Ground-state bootstrap of two coupled Kerr oscillators and one linear mode with one-photon driving

Bosonic modes a, b and c have, with no cut-off on the number of quanta,
  H = a†²a² − a†a − 0.5(a† + a) + b†²b² − b†b − 0.5(b† + b) + 2c†c − 0.5(c† + c) + 0.25(a†b + b†a) + 0.25(b†c + c†b) + 0.25(a†c + c†a).
Bound its lowest eigenvalue E₀ on both sides.

Bounds, including derived ones, are rounded outwards (lower ones down, upper ones up). Widths and growth factors come from the printed numbers.

Means are taken in a ground state, averaged over (a, b) → (b, a) and complex conjugation, so they are real. The equations of motion are
  [a, H] = 2a†a² − a + 0.25b + 0.25c − 0.5
  [b, H] = 2b†b² + 0.25a − b + 0.25c − 0.5
  [c, H] = 0.25a + 0.25b + 2c − 0.5
Stationarity, ⟨[O, H]⟩ = 0, gives
  O = a: 2⟨a†a²⟩ − ⟨a⟩ + 0.25⟨b⟩ + 0.25⟨c⟩ − 0.5 = 0
  O = c: 0.25⟨a⟩ + 0.25⟨b⟩ + 2⟨c⟩ − 0.5 = 0
  O = a²: 4⟨a†a³⟩ + 0.5⟨ab⟩ + 0.5⟨ac⟩ − ⟨a⟩ = 0
  O = ab: 2⟨a†a²b⟩ + 2⟨b†ab²⟩ + 0.25⟨a²⟩ − 2⟨ab⟩ + 0.25⟨ac⟩ + 0.25⟨b²⟩ + 0.25⟨bc⟩ − 0.5⟨a⟩ − 0.5⟨b⟩ = 0
  O = c²: 0.5⟨ac⟩ + 0.5⟨bc⟩ + 4⟨c²⟩ − ⟨c⟩ = 0
No operator lowers the ground energy, so ⟨O†[H, O]⟩ ≥ 0:
  O = a: −2⟨a†²a²⟩ + ⟨a†a⟩ − 0.25⟨b†a⟩ − 0.25⟨c†a⟩ + 0.5⟨a⟩ ≥ 0
  O = a†: 2⟨a†²a²⟩ + 3⟨a†a⟩ + 0.25⟨b†a⟩ + 0.25⟨c†a⟩ − 0.5⟨a⟩ − 1 ≥ 0
  O = c: −0.25⟨c†a⟩ − 0.25⟨c†b⟩ − 2⟨c†c⟩ + 0.5⟨c⟩ ≥ 0
  O = c†: 0.25⟨c†a⟩ + 0.25⟨c†b⟩ + 2⟨c†c⟩ − 0.5⟨c⟩ + 2 ≥ 0
  O = a†a: −0.25⟨b†a⟩ − 0.25⟨c†a⟩ + 0.5⟨a⟩ ≥ 0
  O = a†b: 2⟨a†²b†a²b⟩ − 2⟨a†b†²ab²⟩ − 0.25⟨a†b†a²⟩ + 4⟨a†b†ab⟩ − 0.25⟨a†c†ab⟩ + 0.25⟨b†²ab⟩ + 0.25⟨b†c†ab⟩ − 2⟨b†²b²⟩ + 0.5⟨a†ab⟩ − 0.5⟨b†ab⟩ − 0.25⟨b†a⟩ − 0.25⟨c†b⟩ + 0.5⟨b⟩ ≥ 0

For a short certificate, H equals −3.16 + v†Gv, where the positive pivots of G's Gaussian elimination show that it is a sum of squares:
  v = (c, b†b, a†a, b, a, b†, a†, 1), G = [2, 0, 0, 0.25, 0.25, 0, 0, −0.5; 0, 1, 0, 0.181, 0.107, −0.181, −0.107, −1.14; 0, 0, 1, 0.107, 0.181, −0.107, −0.181, −1.14; 0.25, 0.181, 0.107, 0.2189, 0.2, 0, 0, −0.584; 0.25, 0.107, 0.181, 0.2, 0.2189, 0, 0, −0.584; 0, −0.181, −0.107, 0, 0, 0.0611, 0.05, 0.265; 0, −0.107, −0.181, 0, 0, 0.05, 0.0611, 0.265; −0.5, −1.14, −1.14, −0.584, −0.584, 0.265, 0.265, 3.0378], pivots ≈ 2.0, 1.0, 1.0, 0.14, 0.026, 0.0032, 0.0032, 0.026
So E₀ ≥ −3.16.

By themselves, squares O†O with O above weight 2 add nothing, since their leading terms can't cancel. They count in the rows that impose both ⟨O†O⟩ ≥ 0 and ⟨O†[H, O]⟩ ≥ 0. The weights are 1 for a and b and 2 for c. The table has the least and greatest ⟨H⟩ that the constraints allow, for all O up to a weight, from exactly checked semidefinite duals. The width between them is relative to 1.10, the best upper bound's gain over the best coherent state, whose energy is about −1.748.

constraints | free moments | lower | upper | width | seconds
squares only | 32 | −2.868 | none | — | 0.03
both, weight 2 | 42 | −2.868 | −1.324 | 1.4 | 0.09
both, weight 3 | 146 | −2.8470 | −2.721 | 0.11 | 2
both, weight 4 | 363 | −2.84596522 | −2.84596520 | 1.8×10⁻⁸ | 63

A trial state with 18 oscillator states a mode gives E₀ ≤ −2.84596521. With constraints left out at weight 3, each bound's distance from the opposite end of the best interval, [−2.84596522, −2.84596521], grows by the factor in brackets:

restriction | lower | upper
O above weight 2 only annihilates | −2.864 (×17) | −1.665 (×9.5)
O above weight 2 has at most one creation operator | −2.8496 (×3.5) | −1.947 (×7.2)
no O above weight 2 mixes modes | −2.858 (×12) | −2.294 (×4.4)
⟨O†[H, O]⟩ ≥ 0 only to weight 2, stationarity kept | −2.8539 (×7.7) | −1.994 (×6.8)
⟨O†O⟩ only to weight 2 | −2.859 (×13) | −2.557 (×2.3)

With ⟨H⟩ at most the trial state's energy, the constraints bound other means, beside uncertified values.

mean of | certified at weight 3 | an optimum with squares only
a†a | [1.070, 1.091] | 1.11
c†c | [0.01357, 0.01443] | 0.022
a†²a² | [0.246, 0.269] | 0.28
a† + a | [1.256, 1.271] | 1.26
a†² + a² | [0.3370, 0.3457] | 0.29
a†b + b†a | [0.405, 0.450] | 0.39
a†b† + ab | [0.999, 1.031] | 1.05
a†b†ab | [1.166, 1.209] | 1.26

The best coherent state, rounded to a = 0.8, b = 0.8 and c = 0, gives E₀ ≤ −1.740. On the Fock states |0, 1, 0⟩, |1, 0, 0⟩, |1, 1, 0⟩, |1, 2, 0⟩, |2, 1, 0⟩,
  H = [−1, 0.25, −0.5, 0, 0; 0.25, −1, −0.5, 0, 0; −0.5, −0.5, −2, −0.5√2, −0.5√2; 0, 0, −0.5√2, −1, 0.5; 0, 0, −0.5√2, 0.5, −1],
and the vector (0.26, 0.26, 1, 0.32, 0.32) gives E₀ ≤ −2.70. The ratio ⟨a†²a²⟩/⟨a†a⟩² is in [0.206, 0.235], so the number distribution is narrower than Poisson's.